Seven quantum particles joined as a network of 13 bonds: bounds from springs

Seven distinguishable particles of mass 1 move in the three-dimensional continuum at zero total momentum. They are bonded along 12, 13, 15, 16, 23, 24, 25, 27, 36, 45, 46, 56, 57, and H = Σpᵢ²/2mᵢ + Σ_bonds v(r), with ħ = 1. Bound the ground-state energy E for v = −1/r and v = r.

Bounds are rounded outwards (lower ones down, upper ones up), and the constants in their formulas in the safe direction. Percentages come from the printed numbers.

If the kinetic energy is at least Σap², with each p conjugate to its bond, then E is at least the sum of the lowest levels e(a) of ap² + v. The naive split divides each particle's 1/2m equally among its bonds. Any springs kr²/2 on the bonds give a split that wastes nothing: if their ground state has ⟨r²⟩ = (3/2)D on a bond, then a = kD²/2 and p = Σₗ⟨rₗ·r⟩pₗ/⟨r²⟩ (optimized Hall–Post). In the tables D, a and e are rounded down in turn, and sums count each bond of a row. For k = 1 the normal modes' z = ω² solve z⁶ − 26z⁵ + 273z⁴ − 1476z³ + 4314z² − 6428z + 3794 = 0, and are 1.81, 2.69, 4.21, 4.60, 6.10, 6.58, so Σω = ΣD ≈ 12.22.
bonds | naive a | D | a
12 | 1/8 + 1/10 = 9/40 | 0.882145 | 0.389089
13 | 1/8 + 1/6 = 7/24 | 0.956963 | 0.457889
15 | 1/8 + 1/10 = 9/40 | 0.886882 | 0.393279
16 | 1/8 + 1/8 = 1/4 | 0.909469 | 0.413566
23 | 1/10 + 1/6 = 4/15 | 0.954462 | 0.455498
24 | 1/10 + 1/6 = 4/15 | 0.948470 | 0.449797
25 | 1/10 + 1/10 = 1/5 | 0.827978 | 0.342773
27 | 1/10 + 1/4 = 7/20 | 1.041566 | 0.542429
36 | 1/6 + 1/8 = 7/24 | 0.975403 | 0.475705
45 | 1/6 + 1/10 = 4/15 | 0.931287 | 0.433647
46 | 1/6 + 1/8 = 7/24 | 0.977627 | 0.477877
56 | 1/10 + 1/8 = 9/40 | 0.885337 | 0.391910
57 | 1/10 + 1/4 = 7/20 | 1.041855 | 0.542730

For v = −1/r, scaling gives e(a) = −0.25/a. The best springs obey k ∝ 1/D^(3/2), solved by iteration (0.05 s) and rounded.
bond | naive e | e at k = 1 | tuned k | D | a | e
12 | −1.1112 | −0.6426 | 0.92 | 0.9516 | 0.4165 | −0.6003
13 | −0.8572 | −0.5460 | 0.76 | 1.0802 | 0.4433 | −0.5640
15 | −1.1112 | −0.6357 | 0.93 | 0.9446 | 0.4149 | −0.6026
16 | −1.0000 | −0.6045 | 0.86 | 0.9925 | 0.4235 | −0.5904
23 | −0.9375 | −0.5489 | 0.75 | 1.0869 | 0.4430 | −0.5644
24 | −0.9375 | −0.5559 | 0.77 | 1.0695 | 0.4403 | −0.5678
25 | −1.2500 | −0.7294 | 1 | 0.8993 | 0.4043 | −0.6184
27 | −0.7143 | −0.4609 | 0.55 | 1.3438 | 0.4965 | −0.5036
36 | −0.8572 | −0.5256 | 0.72 | 1.1196 | 0.4512 | −0.5541
45 | −0.9375 | −0.5766 | 0.81 | 1.0379 | 0.4362 | −0.5732
46 | −0.8572 | −0.5232 | 0.73 | 1.1106 | 0.4502 | −0.5554
56 | −1.1112 | −0.6380 | 0.9 | 0.9632 | 0.4174 | −0.5990
57 | −0.7143 | −0.4607 | 0.55 | 1.3399 | 0.4937 | −0.5064
Summing over bonds gives E ≥ −12.3963 (naive), −7.4480 (k = 1) and −7.3996 (tuned k). Parabolas α + 0.166 kr²/2 that touch v lie above it, so envelope theory gives Σα + (3/2)Σω ≤ −9.8681 + 16.1512 × √0.166, and E ≤ −3.2876. A Gaussian with variances sD has ⟨H⟩ ≤ 4.0378/s − 10.070/√s, so E ≤ −6.2784 at s = 0.643. Write it as exp(−ρ²/4s). Any function of this hyperradius ρ sees at most −0.89729∇² − 40.913/ρ in 18 dimensions, the operator that reproduces those terms, so E ≤ −6.4549.
Thus −7.3996 ≤ E ≤ −6.4549. Relative to the best upper bound, the three splits fall short by 92%, 15% and 15%, and the envelope misses by 49%. Tuning the springs closes 5% of the gap left at k = 1.

For v = r, scaling gives e(a) ≥ 2.3381 a^(1/3). The best springs obey k ∝ 1/√D, solved by iteration (0.06 s) and rounded.
bond | naive e | e at k = 1 | tuned k | D | a | e
12 | 1.422 | 1.70691 | 0.97 | 0.903063 | 0.395528 | 1.71628
13 | 1.550 | 1.80211 | 0.92 | 0.992002 | 0.452671 | 1.79524
15 | 1.422 | 1.71302 | 0.97 | 0.905441 | 0.397614 | 1.71929
16 | 1.472 | 1.74198 | 0.95 | 0.935410 | 0.415621 | 1.74486
23 | 1.504 | 1.79897 | 0.93 | 0.988714 | 0.454563 | 1.79774
24 | 1.504 | 1.79143 | 0.93 | 0.981148 | 0.447632 | 1.78855
25 | 1.367 | 1.63630 | 1 | 0.847046 | 0.358743 | 1.66133
27 | 1.647 | 1.90682 | 0.88 | 1.100613 | 0.532993 | 1.89570
36 | 1.550 | 1.82519 | 0.91 | 1.015168 | 0.468907 | 1.81645
45 | 1.504 | 1.76973 | 0.94 | 0.960865 | 0.433932 | 1.77012
46 | 1.550 | 1.82796 | 0.91 | 1.015515 | 0.469228 | 1.81687
56 | 1.422 | 1.71103 | 0.97 | 0.907889 | 0.399767 | 1.72239
57 | 1.647 | 1.90717 | 0.88 | 1.100145 | 0.532540 | 1.89516
Summing over bonds gives E ≥ 19.561 (naive), 23.13862 (k = 1) and 23.13998 (tuned k). Parabolas α + 0.852 kr²/2 that touch v lie above it, so envelope theory gives Σα + (3/2)Σω ≤ 8.168 + 17.705 × √0.852, and E ≤ 24.511. A Gaussian with variances sD has ⟨H⟩ ≤ 4.4262/s + 20.453 √s, so E ≤ 23.207 at s = 0.572. Functions of its hyperradius see at most −0.98360∇² + 4.8883 ρ in 18 dimensions, so E ≤ 23.193.
Thus 23.13998 ≤ E ≤ 23.193. Relative to the best upper bound, the three splits fall short by 16%, 0.23% and 0.23%, and the envelope misses by 5.7%. Tuning the springs closes 3% of the gap left at k = 1.